Relaxation of a shock in a biased exclusion process with up to 2 particles a site

A particle hops from a site with a to a neighbour with b at rate u(a)v(b) times 2/3 to the right and 1/3 to the left, where u(1…2) = 1, 3 and v(0…1) = 1, 2. Detailed balance makes minus the generator similar to a symmetric H = Σhᵢ on the infinite chain. Bound Δ, the infimum of its positive spectrum over finite changes to the empty chain, the full chain and the kink that is empty on the left and full on the right.

All bounds are rounded outwards (lower ones down, upper ones up). The percentage width comes from the printed bounds, as does the percentage after “more than”, which is rounded up.

By occupations, minus the generator has these nonzero blocks on one bond:
01 10: [[1,−1], [−2,2]]/3, eigenvalues 0, 1
02 11 20: [[3,−3,0], [−4,6,−2], [0,−6,6]]/3, characteristic polynomial x(3x² − 15x + 16), eigenvalues 0, (15 − √33)/6, (15 + √33)/6
12 21: [[2,−2], [−4,4]], eigenvalues 0, 6
The largest eigenvalue of any block is at most 6. The slowest blocks on two bonds are
001 010 100: [[1,−1,0], [−2,3,−1], [0,−2,2]]/3, characteristic polynomial x(9x² − 18x + 7), eigenvalues 0, (3 − √2)/3, (3 + √2)/3
002 011 020 101 110 200: [[3,−3,0,0,0,0], [−4,7,−2,−1,0,0], [0,−6,9,0,−3,0], [0,−2,0,3,−1,0], [0,0,−4,−2,8,−2], [0,0,0,0,−6,6]]/3, characteristic polynomial x(3x² − 12x + 7)(9x³ − 72x² + 163x − 108), eigenvalues 0, (6 − √15)/3, 1.22, 2.11, (6 + √15)/3, …
012 021 102 111 120 201 210: [[7,−6,−1,0,0,0,0], [−12,15,0,−3,0,0,0], [−2,0,5,−3,0,0,0], [0,−4,−4,12,−2,−2,0], [0,0,0,−6,12,0,−6], [0,0,0,−6,0,7,−1], [0,0,0,0,−12,−2,14]]/3, characteristic polynomial x(9x⁶ − 216x⁵ + 1980x⁴ − 8724x³ + 19239x² − 20092x + 7740), eigenvalues 0, 0.941, 1.67, 2.29, 4.49, …

Upper bounds. A lone particle or hole has the band w(1 − (2√2/3)cos k), with w = 1 or 6, so Δ ≤ 0.0571910. A kink's sector has exactly one zero mode, so by min–max the second level of any truncation is at least Δ. The configurations …00122…, …001022…, …002122…, …0010022…, …0011122…, …0022122… give [[7,−1,−6,0,0,0], [−2,6,0,−1,−3,0], [−12,0,21,0,−3,−6], [0,−2,0,6,0,0], [0,−4,−4,0,19,0], [0,0,−12,0,0,21]]/3, whose lowest level is about 0.456 and whose second is at most 1.55. A droplet, a few particles in the empty chain or holes in the full one, has no zero mode, so its first level counts. It is taken up to translation, at k = 0. Keeping more and more configurations:
sector of | configurations kept | Δ ≤ | seconds, including any abandoned larger truncations
…0022… | 5, 19, 147 | 2.58, 1.09, 0.446 | 0.6
…00122… | 6, 22, 164 | 1.55, 0.919, 0.424 | 0.8
…00200… | 3, 5, 9, 15, 31 | 0.397, 0.235, 0.161, 0.135, 0.121 | 0.06
…002100… | 8, 19, 53, 134, 526 | 0.649, 0.388, 0.268, 0.220, 0.189 | 1
…22022… | 3, 5, 9, 15, 31 | 1.48, 0.938, 0.701, 0.644, 0.631 | 0.03
…220122… | 8, 19, 53, 134, 526 | 1.79, 1.20, 0.924, 0.861, 0.850 | 1

Lower bounds. Let εₘ be the least nonzero level of m consecutive terms with open ends. Terms more than 1 apart commute, so their products are ≥ 0, and ‖h‖ ≤ 6. Squaring the block and adding its translates, as Knabe did, then gives Δ ≥ (mεₘ − 6)/(m − 1), which no length below makes positive. More flexibly, a semidefinite program makes Σᵢⱼhᵢhⱼ/(m − |i − j|) − γΣhᵢ/m + Y⊗1 − 1⊗Y ≥ 0 on the block, where Y acts on the excited states of m − 1 terms, within each class of strings that they connect. Over all translates Y cancels and only distant products are missing, so H² ≥ γH and Δ ≥ γ.
m | largest matrix | εₘ ≥ | particles in it | unknowns in Y | γ | seconds
2 | 7 | 0.5285 | 1 | 5 | fails (≈ −0.036) | 0.02
3 | 19 | 1/3 | 1 | 57 | 0.0571909 | 0.05
4 | 51 | 0.2372 | 1 | – | not run | 0.01
5 | 141 | 0.1835 | 1 | – | not run | 0.04
6 | 393 | 0.1505 | 1 | – | not run | 0.3

What mattered at m = 3. Each version of that inequality is limited by a worst block state (uncertified), whose products at distance 0, 1, … add up to about the best γ, in units of its energy. With Y = 0 it has 35, 45, 20% of its energy on successive terms, whereas Y forces equal shares.
version | % of its energy in the leading parts of h, by particles n on the bond | products by distance | γ
Y = 0 | n = 3: 55, n = 2: 45 | 4.119, −4.550, 0.0002 | none
no products beyond distance 1 | n = 1: 100 | 1.0000, −0.9428 | 0.0571909
full | n = 1: 100 | 1.0000, −0.9428, ≈0 | 0.0571909

So 0.0571909 ≤ Δ ≤ 0.0571910, a width of under 0.001% of the upper bound. No kink or droplet has a positive level more than 0.00018% below the lower of the lone particle's and hole's bands.